Can H₆⁵⁺ as a piece of the triangular lattice hold together at any size?

Nuclei 1–6, each of charge 1, are fixed in the xy plane at (0,2), (1,1), (1,3), (2,0), (2,2) and (2,4), with x in units of 0.5a and y in units of 0.5a√3. An electron in ℝ³, at distances r₁, …, r₆ from them, has H = −½Δ − 1/r₁ − … − 1/r₆ in atomic units. Does its ground energy E(a), plus the nuclear repulsion, ever fall below hydrogen's −0.5? If the charges are multiplied by t, below which t* does some size fall under the scaled atom's −0.5t²?

Bounds are rounded outwards (lower ones down, upper ones up), with coefficients of −1/a² rounded up and sizes after "up to" rounded down. The gap comes from the printed bounds.

The point group C₂v makes the sites within {2,3} and {4,6} equivalent. The repulsion is u/a with u = 7/1 + 3/1.73 + 2/2 + 2/2.65 + 1/3.46, which with exact distances is between 10.7 and 10.8. So H₆⁵⁺ can be bound only where B = a(−0.5 − E) exceeds u.

Large a. For any vector field F, ‖∇ψ + Fψ‖² ≥ 0 shows that E is above the least value of W = potential + ½div F − ½F². Take F radial, of size Z(1 − r²/(0.5a)²), within 0.5a of each nucleus Z, and zero elsewhere. There the other charges Z′, at distances xa, attract by at most Φ/a + Gr/a², with Φ = Σ Z′/x and G = Σ Z′/(x(x − 0.5)). So W ≥ −Z²/2 − Φ/a − Gr/a² + (Z²r²/2 − 2Zr)/(0.5a)². Minimizing over r leaves −Z²/2 − Φ/a − (2 + 0.25G/Z)²/(0.5a²). Outside, W is harmonic, and it jumps up on leaving a sphere, so it is no lower. With exact distances and Φ and G rounded up, E is above the least of these:
site 1: Φ = 3/1 + 2/2 ≈ 4 and G = 3/(1×0.5) + 2/(2×1.5) ≈ 6.67, giving −0.5 − 4/a − 27/a²;
site 2: Φ = 3/1 + 1/1.73 + 1/2.65 ≈ 3.96 and G = 3/(1×0.5) + 1/(1.73×1.23) + 1/(2.65×2.15) ≈ 6.65, giving −0.5 − 3.96/a − 26.9/a²;
site 4: Φ = 1/1 + 1/1.73 + 1/2 + 1/2.65 + 1/3.46 ≈ 2.75 and G = 1/(1×0.5) + 1/(1.73×1.23) + 1/(2×1.5) + 1/(2.65×2.15) + 1/(3.46×2.96) ≈ 3.08, giving −0.5 − 2.75/a − 15.4/a²;
site 5: Φ = 3/1 + 2/1.73 ≈ 4.16 and G = 3/(1×0.5) + 2/(1.73×1.23) ≈ 6.94, giving −0.5 − 4.16/a − 28/a².

Small a. E rises with a (Lieb–Simon) from the united atom's −18, so B ≤ u up to a = 10.7/17.5 ≥ 0.61. Birman–Schwinger floors carry that on. They keep 3 shells of Sturmians a site, and overstate the attraction by giving all later shells the next one's strength, 1/4:
E(0.61) ≥ −6.49 covers a ≤ 10.7/5.99, so up to 1.7.
E(1.7) ≥ −3.41 covers a ≤ 10.7/2.91, so up to 3.6.
E(3.6) ≥ −2.56 covers a ≤ 10.7/2.06, so up to 5.1.
From 5.1 on, the large-a formula gives B ≤ 9.7 ≤ 10.7. So no size of this H₆⁵⁺ is bound. With 1 and 2 shells the steps only get to 1.8 and 3.4. It takes 3 steps with 3 shells (50 ms) and 3 steps with 4 shells (90 ms).

Charges times t, at size a/t, have t² times the energy and t³ times the repulsion, so t* = sup B/u. (Below it the cluster beats one atom and bare nuclei, though it may still break up in other ways.) The floors below use 11 shells, or where starred Neumann bracketing with a sphere around each nucleus. Between rows E rises, and a²E lies above its chord, being a minimum of functions linear in a. That gives a ceiling on B throughout the stretch from the row before. The last column, from Gaussians, is uncertified.
a | E ≥ | B ≤ | B ≤, throughout | B ≈
0.5 | −7.245 | 3.38 | 3.63 | 3.37
1 | −4.633 | 4.14 | 4.14 | 4.13
1.5 | −3.464 | 4.45 | 4.45 | 4.44
2 | −2.791 | 4.59 | 4.59 | 4.57
2.5 | −2.352 | 4.63 | 4.64 | 4.62
3 | −2.042 | 4.63 | 4.64 | 4.61
4 | −1.641 | 4.57 | 4.64 | 4.51
5 | −1.400 | 4.50 | 4.57 | 4.38
6 | −1.252 | 4.52 | 4.53 | 4.27
8 | −1.105 | 4.84 | 4.85 | 4.18
10 | −1.046 | 5.46 | 5.46 | 4.16
12 | −1.019 | 6.23 | 6.23 | 4.16
15 | −0.8938* | 5.91 | 6.23 | 4.16
Beyond 15, the large-a formula gives B ≤ 6.03. At a = 2.5 a Sturmian trial function has E ≤ −2.337, so B reaches 4.59. The ceiling 6.23 comes from 12 ≤ a ≤ 15, where B is really about 4.16, so most of the slack there is in the floors. So 4.59/10.8 ≤ t* ≤ 6.23/10.7, or t* is in [0.425, 0.583], a gap of 37% of the lower end.